Bounds on the magnetization curve of the spin-1 Heisenberg antiferromagnet on the star lattice, J = (3/4, 1)

Spins 1 sit on the infinite star lattice (3.12²). Its 2D cell has six sites (A1 to A6), and A6(0,−1) is A6 shifted by (0,−1) cells. Each cell's nine bonds form two symmetry classes:
class 1, J₁ = 3/4: A1–A2, A1–A3, A2–A3, A4–A5, A4–A6, A5–A6 (making triangles)
class 2, J₂ = 1: A1–A6(0,−1), A2–A4, A3–A5(−1,0) (making dimers)
H = Σ J Sᵢ·Sⱼ − h Σ Sᶻᵢ counts each bond once, with ħ = 1. Bound the ground-state energy per site e at every h ≥ 0, and the field h* at which all spins become polarized.

Decimal bounds and ranges are rounded outwards (lower ends down, upper ends up). Gaps come from the rounded bounds.

Let c₁, c₂ be the mean of ⟨S·S⟩ over each class, and m that of ⟨Sᶻ⟩. Then e = (3/4)c₁ + (1/2)c₂ − hm. A piece with total spin T has Tᶻ ≤ T, so any rising line under its levels, plotted against T, is an operator inequality in Tᶻ. Averaged over the piece's symmetry copies, it holds for these means in any state. S₁, S₂, … are a piece's spins as listed, and a sum of spins shares its letter with its quantum number.

The bond A1–A2 has levels −2, −1, 1 at T = 0, 1, 2, so c₁ ≥ max[−2, 2m − 2, 4m − 3].
The bond A1–A6(0,−1) likewise gives c₂ ≥ max[−2, 2m − 2, 4m − 3].
(a) On the triangle {A1, A2, A3}, T = S₁+S₂+S₃ gives S₁·S₂ + S₁·S₃ + S₂·S₃ = (1/2)T(T+1) − 3. Its lowest level for each T is −3, −2, 0, 3 at T = 0, 1, 2, 3, and Tᶻ averages to 3m. So
  3c₁ ≥ max[−3, 3m − 3, 6m − 4, 9m − 6].
(b) On the tailed triangle {A1, A6(0,−1), A2, A3}, K = S₃+S₄, L = S₂+K and T = S₁+L give 2S₁·L + S₃·S₄ = T(T+1) − L(L+1) + (1/2)K(K+1) − 4. Its lowest level for each T is −6, −7, −7, −1, 7 at T = 0, 1, 2, 3, 4, and Tᶻ averages to 4m. So
  5c₁ + 2c₂ ≥ max[−7, 24m − 19, 32m − 25].

Minimizing e under these, with c₁ ≤ 1, c₂ ≤ 1 and |m| ≤ 1, gives a broken line:
h | optimal c₁, c₂ | optimal m | e ≥
0 to 2/5 | −3/5, −2 | 0 | −29/20
2/5 to 7/4 | −7/9, −14/9 | 2/9 | −49/36 − (2/9)h
7/4 to 5/2 | −2/3, −4/3 | 1/3 | −7/6 − (1/3)h
5/2 to 7/2 | −1/3, −1 | 1/2 | −3/4 − (1/2)h
7/2 to 17/4 | 0, −1/3 | 2/3 | −1/6 − (2/3)h
above 17/4 | 1, 1 | 1 | 5/4 − h
As e is concave in h, and its slope is at least −1, only the corners need proof, each by a positive combination of the inequalities. For example:
  h = 0: e = (1/5)c₂ + (3/20)(5c₁ + 2c₂) ≥ −2/5 − 21/20 = −29/20
  h = 5/2: e = (1/2)(c₂ − 2m) + (3/4)(c₁ − 2m) ≥ −1 − 1 = −2
  h = 17/4: e = (1/2)(c₂ − 4m) + (3/4)(c₁ − 3m) ≥ −3/2 − 3/2 = −3

Trial states give upper bounds. In the cone state the spins have azimuth 0° at A1, 120° at A2, 240° at A3, 300° at A4, 60° at A5, 180° at A6 in every cell, and one polar angle θ. So e ≤ −(7/8) sin²θ + (5/4) cos²θ − h cos θ, which is least at cos θ = (4/17)h, up to 1.
State 1 has each class-2 bond at its lowest level with T = Tᶻ = 0: c₁ = 0, c₂ = −2 and m = 0, so e ≤ −1.
State 2 has all spins up: c₁ = 1, c₂ = 1 and m = 1, so e ≤ 5/4 − h.

The pieces are added one at a time below. Gaps are relative to 1.000, the size of the trial energy at h = 0. The last column is what the inequalities allow once e is at most the trial energy, before that is rounded.
h | e ≥ from bonds | with (a) | with (b) | e ≤ | gap | m over its saturated value
0 | −2.500 | −1.750 | −1.450 | −1.000 (state 1) | 45% | ≤ 0.40
1 | −2.500 | −1.750 | −1.584 | −1.000 (state 1) | 58% | ≤ 0.60
2 | −2.500 | −1.834 | −1.834 | −1.345 (cone) | 49% | ≤ 0.74
3 | −2.750 | −2.250 | −2.250 | −1.933 (cone) | 32% | 0.18 to 0.86
4 | −3.250 | −2.834 | −2.834 | −2.757 (cone) | 7.7% | 0.51 to 0.98

Above h = 17/4 the lower bound equals the polarized state's energy, so h* ≤ 17/4 = 4.25. The cone is lower than that state up to h = 17/4. So h* = 17/4 exactly.